A wire network of seven cells at flux 1/8 per square

· 1 · · · ·
· 2 2 3 4 5
2 2 6 3 3 ·
· 2 2 2 7 ·

Equal digits mark the unit squares of one cell, and thin wires follow the cells' outlines. With f = 1/8 flux quanta per square, bound the lowest eigenvalue λ of (−i d/ds − a)², where a is the vector potential along a wire and junctions are Kirchhoff. In a superconductor, λ sets the Little–Parks shift of Tc.

Bounds are rounded outwards (lower ones down, upper ones up). Percentages come from the printed bounds.

From the picture's lower left corner, the junctions are at A(1, 3), B(2, 3), C(3, 3), D(4, 3), E(5, 3), F(3, 2), G(5, 2), H(3, 1), I(4, 1), J(5, 1), K(4, 0). A ring of length P whose flux is δ from an integer costs at least (2πδ/P)². Share out each wire's kinetic energy among rings:

cells enclosed | wires | P | flux | level | share | share×level ≥
1 | AB AB′ | 4 | 1/8 | π²/256 | 1/2 | 0.0192
5 | EG EG′ | 4 | 1/8 | π²/256 | 3/10 | 0.0115
6 | FH FH′ | 4 | 1/8 | π²/256 | 4/5 | 0.0308
7 | IJ IK JK | 4 | 1/8 | π²/256 | 2/5 | 0.0154
3, 4 | CD CF DE EG FH GJ HI IJ | 8 | 1/2 | π²/64 | 1/5 | 0.0308
4, 5 | DE DG EG′ | 6 | 1/4 | π²/144 | 3/10 | 0.0205
1, 2, 3, 6 | AB′ AK BC CD DG GJ IJ IK | 18 | 3/2 | π²/324 | 3/10 | 0.0091
2, 3, 4, 6 | AB AK BC CD DE EG GJ IJ IK | 16 | 3/2 | π²/256 | 1/10 | 0.0038
2, 3, 6, 7 | AB AK BC CD DG GJ JK | 16 | 3/2 | π²/256 | 2/5 | 0.0154

No wire's shares may exceed 1 in all, and each wire collects share×level from every ring through it. The phase θ is for later.

wire | cells beside it | ℓ | θ = 2πf∫x dy | share used | cost per probability
AB | 1, 2 | 1 | 0 | 1 | 0.0192 + 0.0038 + 0.0154 = 0.0384
AB′ | 1 | 3 | −π/4 | 4/5 | 0.0192 + 0.0091 = 0.0283
AK | 2 | 8 | −π/2 | 4/5 | 0.0091 + 0.0038 + 0.0154 = 0.0283
BC | 2 | 1 | 0 | 4/5 | 0.0091 + 0.0038 + 0.0154 = 0.0283
CD | 3 | 1 | 0 | 1 | 0.0308 + 0.0091 + 0.0038 + 0.0154 = 0.0591
CF | 2, 3 | 1 | −3π/4 | 1/5 | 0.0308
DE | 4 | 1 | 0 | 3/5 | 0.0308 + 0.0205 + 0.0038 = 0.0551
DG | 3, 4 | 2 | −π | 1 | 0.0205 + 0.0091 + 0.0154 = 0.0450
EG | 4, 5 | 1 | −5π/4 | 3/5 | 0.0115 + 0.0308 + 0.0038 = 0.0461
EG′ | 5 | 3 | −3π/2 | 3/5 | 0.0115 + 0.0205 = 0.0320
FH | 3, 6 | 1 | −3π/4 | 1 | 0.0308 + 0.0308 = 0.0616
FH′ | 2, 6 | 3 | −π/2 | 4/5 | 0.0308
GJ | 3 | 1 | −5π/4 | 1 | 0.0308 + 0.0091 + 0.0038 + 0.0154 = 0.0591
HI | 2, 3 | 1 | 0 | 1/5 | 0.0308
IJ | 3, 7 | 1 | 0 | 1 | 0.0154 + 0.0308 + 0.0091 + 0.0038 = 0.0591
IK | 2, 7 | 1 | −π | 4/5 | 0.0154 + 0.0091 + 0.0038 = 0.0283
JK | 7 | 2 | −5π/4 | 4/5 | 0.0154 + 0.0154 = 0.0308

The cheapest wire bounds the whole, so λ ≥ 0.0283, set by AB′, AK, BC and IK. From above, London's trial state has constant modulus. If its phase winds (0, 1, 1, 0, 0, 0, 0) times around the cells, its loop currents 2πj obey Kirchhoff's equations, with lengths as resistances and winding − flux as the source:

4j₁ − j₂ = −1/8
−j₁ + 16j₂ − 2j₃ − 3j₆ − j₇ = 1 − 7/8
−2j₂ + 8j₃ − 2j₄ − j₆ − j₇ = 1 − 3/8
−2j₃ + 4j₄ − j₅ = −1/8
−j₄ + 4j₅ = −1/8
−3j₂ − j₃ + 4j₆ = −1/8
−j₂ − j₃ + 4j₇ = −1/8

Thus j ≈ (−0.02720, 0.01622, 0.08204, 0.00209, −0.03073, 0.00142, −0.00668), and Σj×(right side) ≈ 0.06094. Times 4π², over the total length 32, this gives λ ≤ 0.07519. The windings (0, 1, 0, 0, 0, 0, 0) give the next-lowest value, 0.08716.

Solving on each wire gives an exact count. The levels below k² number Σ⌊kℓ/π⌋ plus the negative pivots of the Hermitian matrix with diagonal Σ cot kℓ and off-diagonals −Σexp(iθ)/sin kℓ.

Here every kℓ is below π, so only the pivots count.

k | pivots, A to K | count
0.2188 | 5.61, 4.13, 8.35, 8.59, 7.82, 6.76, 5.67, 4.79, 9.06, 5.77, 0.0055 | 0
0.2189 | 5.61, 4.13, 8.35, 8.59, 7.82, 6.76, 5.66, 4.78, 9.05, 5.77, −0.0020 | 1

The count gives 0.047873 ≤ λ ≤ 0.047918. The rings reach 59% of that upper bound, and London's exceeds it by 57%.

The three methods at this and other fields:

flux f | rings' bound, best shares | λ | London's bound | windings
1/12 | 0.0148 | 0.0325 to 0.0326 | 0.0377 | (0, 1, 0, 0, 0, 0, 0)
1/8 | 0.0292 | 0.047873 to 0.047918 | 0.0752 | (0, 1, 1, 0, 0, 0, 0)
1/6 | 0.0334 | 0.0564 to 0.0565 | 0.0721 | (0, 1, 1, 0, 0, 0, 0)
1/4 | 0.0295 | 0.0694 to 0.0695 | 0.111 | (0, 2, 1, 0, 0, 0, 0)
1/3 | 0.0207 | 0.0890 to 0.0891 | 0.224 | (0, 3, 1, 0, 0, 0, 0)
5/12 | 0.0252 | 0.0963 to 0.0964 | 0.321 | (0, 4, 1, 1, 0, 0, 0)
1/2 | 0.0385 | 0.0975 to 0.0976 | 0.357 | (0, 4, 2, 0, 1, 0, 0)